Weighted Anderson clusters for the spin-½ Heisenberg chain with bond pattern J, J, J′, J′

Each cell n ∈ ℤ has spins aₙ, bₙ, cₙ and dₙ of length ½ (ħ = 1), and

H = Σₙ [aₙ·bₙ + bₙ·cₙ − 2 (cₙ·dₙ + dₙ·aₙ₊₁)].

Bound the ground-state energy per cell, e, by sharing each coupling among its copies in a finite cluster, equally and then optimally.

Gaps and percentage ranges come from the printed, rounded bounds, and the ranges are rounded outwards (lower ends down, upper ends up).

If the translates of K add up to H, then e is at least K's lowest level. All bounds are verified and rounded outwards. On the consecutive sites d₁, a₂, b₂, c₂, d₂ (written d₁…d₂), equal shares give

K = a₂·b₂ + b₂·c₂ − 2 (c₂·d₂ + d₁·a₂).

For total spin 3/2, with d₁ + a₂, d₁ + a₂ + b₂ and d₁ + a₂ + b₂ + c₂ of lengths (0, ½, 1), (1, ½, 1), (1, 3/2, 1) or (1, 3/2, 2), the matrix is [[5/4, √3/4, 0, 0], [√3/4, −19/12, √2/3, 0], [0, √2/3, −5/12, −√15/4], [0, 0, −√15/4, 3/4]]. The sectors of K begin at −1.618 for total spin ½ (5 multiplets), −(1 + √41)/4 ≈ −1.851 for 3/2 (4) and −0.5 for 5/2 (1). So e ≥ −1.851.

On a₁…d₂, equal shares give

K = (1/2) (a₁·b₁ + a₂·b₂ + b₁·c₁ + b₂·c₂) − c₁·d₁ − c₂·d₂ − 2 d₁·a₂.

The sectors of K begin at −1.635 for total spin 0 (14 multiplets), −1.780 for 1 (28), −1.8731 for 2 (20), −1.216 for 3 (7) and −0.5 for 4 (1). So e ≥ −1.874.

The lowest multiplet has ⟨a₁·b₁⟩ = −0.60 and ⟨a₂·b₂⟩ = −0.40; ⟨b₁·c₁⟩ = −0.37 and ⟨b₂·c₂⟩ = −0.48. To first order, moving part of a positive coupling to a copy with a higher mean raises the level, though the joint optimum need not follow this for every copy. Optimizing and rounding gives

K = 0.08 a₁·b₁ + 0.92 a₂·b₂ + 0.16 b₁·c₁ + 0.84 b₂·c₂ − 0.58 c₁·d₁ − 1.42 c₂·d₂ − 2 d₁·a₂.

The sectors of K begin at −1.639 for total spin 0, −1.809 for 1, −1.848 for 2, −1.687 for 3 and −0.5 for 4. So e ≥ −1.848.

Matrix-product states of bond dimension χ give e ≤ −1.829 (χ = 2) and −1.8373 (χ = 4 to 48). For 13 of the 36 clusters tried, picked by their results, the table has the lower bound with equal shares, that level's total spin, and the bound with optimized shares. A gap is the distance to −1.8373 as a fraction of |e| ≈ 1.8373.

cluster | spins | states | equal shares | total spin | gap | optimized | gap | time
d₁…d₂ | 5 | 32 | −1.851 | 3/2 | 0.75% | −1.851 | 0.75% | 0.01 s
c₁…d₂ | 6 | 64 | −1.869 | 2 | 1.7% | −1.851 | 0.75% | 0.02 s
c₁…a₃ | 7 | 128 | −1.891 | 5/2 | 2.9% | −1.851 | 0.75% | 0.03 s
a₁…d₂ | 8 | 256 | −1.874 | 2 | 2.0% | −1.848 | 0.58% | 0.07 s
a₁…a₃ | 9 | 512 | −1.882 | 5/2 | 2.4% | −1.848 | 0.58% | 0.1 s
b₁…b₃ | 9 | 512 | −1.969 | 3/2 | 7.2% | −1.851 | 0.75% | 0.1 s
c₁…c₃ | 9 | 512 | −1.882 | 5/2 | 2.4% | −1.848 | 0.58% | 0.1 s
d₁…d₃ | 9 | 512 | −1.8442 | 5/2 | 0.38% | −1.8427 | 0.29% | 0.09 s
c₁…d₃ | 10 | 1024 | −1.857 | 3 | 1.1% | −1.8427 | 0.29% | 0.2 s
c₁…a₄ | 11 | 2048 | −1.870 | 7/2 | 1.8% | −1.8427 | 0.29% | 0.3 s
a₁…d₃ | 12 | 4096 | −1.860 | 3 | 1.2% | −1.8420 | 0.26% | 0.6 s
d₁…d₄ | 13 | 8192 | −1.8419 | 7/2 | 0.25% | −1.8403 | 0.16% | 3 s
d₁…a₅ | 14 | 16384 | −1.851 | 4 | 0.75% | −1.8403 | 0.16% | 5 s

So −1.8403 ≤ e ≤ −1.8373. The lower bound comes from the row d₁…d₄, whose shares are listed below. The cluster b₁…b₃, which cuts a₁·b₁ on the left and b₃·c₃ on the right, leaves an optimized gap of 0.0137, which is 2.5 times the 0.0054 of d₁…d₃, which cuts c₁·d₁ on the left and d₃·a₄ on the right. On d₁…d₃ optimizing gains 0.0015. With the rest kept equal, reweighting aₙ·bₙ and bₙ·cₙ alone recovers 7% of the unrounded gain; cₙ·dₙ and dₙ·aₙ₊₁ alone, 30% (separate gains need not add up).

On d₁…d₄, the rounded shares below, listed from left to right, prove e ≥ −1.8403. At the optimum, some state of the lowest level gives all copies of a term one mean. The means are uncertified.

term | copies' means at equal shares | new shares | common mean at the optimum | trial state
aₙ·bₙ | −0.47, −0.46, −0.45 | 0.24, 0.48, 0.28 | −0.460 | −0.460
bₙ·cₙ | −0.45, −0.46, −0.47 | 0.28, 0.48, 0.24 | −0.460 | −0.460
cₙ·dₙ | 0.23, 0.23, 0.23 | −0.67, −0.96, −0.37 | 0.230 | 0.229
dₙ·aₙ₊₁ | 0.23, 0.23, 0.23 | −0.37, −0.97, −0.66 | 0.230 | 0.229

The classical energy is −1.5, so fluctuations deepen it by 22.4 to 22.7%. Linear spin-wave theory gives −1.7860, above [−1.8403, −1.8373].

With coupling J on cₙ·dₙ and dₙ·aₙ₊₁, the cluster a₁…d₂ has these rounded best shares. The upper bounds use χ ≤ 16.

J | equal-share bound | shares of aₙ·bₙ | bₙ·cₙ | cₙ·dₙ | e ≥ | e ≤
−0.5 | −1.1918 | 0, 1 | 0, 1 | 0, −0.5 | −1.18542 | −1.18457
−1 | −1.410 | 0.04, 0.96 | 0.08, 0.92 | −0.12, −0.88 | −1.3959 | −1.3916
−3 | −2.354 | 0.1, 0.9 | 0.2, 0.8 | −1.1, −1.9 | −2.320 | −2.303
−4 | −2.841 | 0.1, 0.9 | 0.2, 0.8 | −1.7, −2.3 | −2.802 | −2.780